A two-dimensional donor with Rashba coupling, in an in-plane Zeeman field

In effective atomic units, H = ½p² + ½(σ_xp_y − σ_yp_x) − 0.25σ_x − 1/r, with Pauli matrices σ. Enclose E, the lowest level with even parity under x → −x combined with σ_x, in the 2D continuum.

Bounds are rounded outwards (lower ones down, upper ones up), and each ε up to which W ≥ 0 is proved is rounded down. Gaps and percentages come from the printed numbers.

Without the attraction, H₀ has the lowest band ½p² − √((½p_y − 0.25)² + (½p_x)²). At its minimum the spin lies along the field, and the energy is E₀ = −0.5²/2 − 0.25 = −0.375. Below, a label (m, spin) stands for its normalized projection on the mirror sector, so that m = 0 with ↑ has the spinor (|↑⟩ + |↓⟩)/√2.

Absorbing the coupling into a matrix gauge field costs at most (0.25 + 0.25)/2, so the diamagnetic inequality gives E ≥ −2 − 0.25 − 0.25 = −2.5. Giving 0.395p² to the attraction puts its lowest level in this sector, n = 1/2, at −2/0.79. Then the band of H₀ − 0.395p² starts at −0.5²/0.42 − 0.25 = −71/84. Together, E ≥ −3.377. From above, the trial function e^(−λr) with n, m, spin = 1/2, 0, ↑ has ⟨H⟩ = 0.5λ² − 2λ − 0.25, and λ = 2 gives E ≤ −2.25.

To prove E ≥ ε, show that H − ε has no negative eigenvalue. For a share t of the kinetic energy, write H − ε = [t(p² + λ²)/2 − 1/r] + W. The bracket is diagonal in the Sturmians, which are Coulomb functions with the common exponent λ and ⟨1/r⟩ = 1. Its entries are tλn − 1, with n = radial nodes + |m| + ½, so only the first few are negative. If W ≥ 0, then W ≥ WP(PWP)⁻¹PW for any projector P (Aronszajn), and with P on a few Sturmians that leaves a finite matrix. For one function φ, with w = ⟨s, Wφ⟩ on each Sturmian s, the determinant changes sign, so that one negative eigenvalue is lifted, if ⟨φ, Wφ⟩ + Σw²/(tλn − 1) < 0. Sturmians left out of a table have w = 0.

Take t = 0.74, λ = 2.2 and ε = −2.522. Then the band of H₀ − 0.37p² starts at −0.5²/0.52 − 0.25 = −19/26. That is at least ε + tλ²/2 = −0.7312, so W ≥ 0. For the single Sturmian φ with n, m, spin = 1/2, 0, ↑,
  Wφ = [0.286/r + 0.102 + ½(σ_xp_y − σ_yp_x) − 0.25σ_x]φ.
The table has each operator's element between s and φ at λ = 1. By scaling, w is their sum with the weights 0.102/2.2 ≈ 0.046364, 0.5 and −0.25/2.2 ≈ −0.11364, plus 0.286 for s = φ.
s (n, m, spin) | overlap | σ_xp_y − σ_yp_x | σ_x | w | tλn − 1 | w²/(tλn − 1)
1/2, 0, ↑ | 1/2 | 0 | 1/2 | 0.2524 | −0.186 | −0.3425
3/2, 0, ↑ | −1/2 | 0 | −1/2 | 0.03364 | 1.442 | 7.8e-4
3/2, 1, ↓ | 0 | √2/2 | 0 | 0.3536 | 1.442 | 0.08671
The last column and ⟨φ, Wφ⟩ = 0.2524 add up to −0.0026 < 0. That lifts the bracket's only negative entry, so E ≥ −2.522.

A mixture φ = Σ c·s does better, at t = 0.79, λ = 2 and ε = −2.48. Then the band of H₀ − 0.395p² starts at −0.5²/0.42 − 0.25 = −71/84. That covers ε + tλ²/2 = −0.9. With ⟨X⟩ for ⟨s, Xφ⟩ at λ = 2,
  w = ⟨s, Wφ⟩ = 0.42·n·c + 0.48⟨1⟩ + 0.5⟨σ_xp_y − σ_yp_x⟩ − 0.25⟨σ_x⟩.
s (n, m, spin) | c | ⟨1⟩ | ⟨σ_xp_y − σ_yp_x⟩ | ⟨σ_x⟩ | w | tλn − 1 | w²/(tλn − 1)
1/2, 0, ↑ | 8 | 2.0000 | −0.70711 | 2.0000 | 1.7864 | −0.21 | −15.196
3/2, 0, ↑ | 0 | −2.0000 | 0 | −2.0000 | −0.46000 | 1.37 | 0.15445
3/2, 1, ↑ | 0 | 0 | 0 | −0.75000 | 0.18750 | 1.37 | 0.0257
3/2, 1, ↓ | −1 | −0.75000 | 5.6569 | 0 | 1.8385 | 1.37 | 2.4672
5/2, 0, ↑ | 0 | 0 | 0.70711 | 0 | 0.35356 | 2.95 | 0.0424
5/2, 1, ↑ | 0 | 0 | 0 | 0.43301 | −0.10825 | 2.95 | 0.00397
5/2, 1, ↓ | 0 | 0.43301 | 0 | 0 | 0.20784 | 2.95 | 0.0146
Here Σ cw = 12.45 and the last column sums to −12.49. Their total is negative, so E ≥ −2.48.

Now P takes all Sturmians with n ≤ N. The upper bound is Rayleigh–Ritz's in the same shells, with its own λ, and both are checked in interval arithmetic.
N | functions | λ | t | lower | upper | gap/binding | seconds, given λ
1/2 | 1 | 2.1 | 0.77 | −2.520 | −2.25 | 0.13 | 0.009
3/2 | 4 | 2.2 | 0.728 | −2.47471 | −2.4709 | 0.0018 | 0.01
5/2 | 9 | 2.2 | 0.728 | −2.474010 | −2.473913 | 4.6e-5 | 0.01
9/2 | 25 | 2.2 | 0.72 | −2.473992574 | −2.473992544 | 1.4e-8 | 0.01
The binding energy obeys 2.098992544 ≤ E₀ − E ≤ 2.098992574, and relative gaps use its lower end. The earlier lower bounds fall short of the best upper one by 1.2% (diamagnetic inequality), 43% (shared kinetic energy), 2.3% (one-function projection) and 0.29% (mixture).

Perturbation theory from −2 adds −0.25 at first order, and −0.25 (|m| = 1) at second order. Its total, −2.5000, is below the best lower bound by 1.2% of the binding energy.

At N = 5/2 and λ = 2.2, a small t leaves more Sturmians with tλn < 1, and a large t makes W ≥ 0 fail sooner:
t | 1/(tλ) | W ≥ 0 is proved up to ε = | lower
0.07 | 6.49 | −0.554 | none found
0.2 | 2.27 | −0.891 | −2.47485
0.4 | 1.14 | −1.427 | −2.47415
0.728 | 0.624 | −2.472 | −2.474010
0.86 | 0.529 | −3.225 | −3.225

The best Ritz function's moments (uncertified), with the first trial's in brackets, are ⟨1/r⟩ ≈ 4.04 (4.00), ⟨r⟩ ≈ 0.492 (0.500), ⟨σ_xp_y − σ_yp_x⟩ ≈ −0.872 (0) and ⟨σ_x⟩ ≈ 0.946 (1.00). The weights of abs(m) = 0, 1 and 2 are 0.93416, 0.06580 and 3.2e-5.

Varying the Zeeman field:
Zeeman field | E₀ | binding at least | at most
0 | −0.125 | 2.1149 | 2.1150
0.125 | −0.25 | 2.1062 | 2.1063
0.25 | −0.375 | 2.0989 | 2.0990
0.5 | −0.625 | 2.0872 | 2.0873
1 | −1.125 | 2.0710 | 2.0711

The sector's lowest level of H + gσ_x is concave in g, and its slope is the mean ⟨σ_x⟩. So the chords between lower bounds at ±g and E ≤ −2.473992544 enclose that mean.
g | lower at g | lower at −g | mean ≥ | ≤
0.07 | −2.407932206 | −2.540375123 | 0.9437 | 0.9484
0.007 | −2.467371319 | −2.480617044 | 0.94588 | 0.94636
0.0008 | −2.473235695 | −2.474749494 | 0.94606 | 0.94619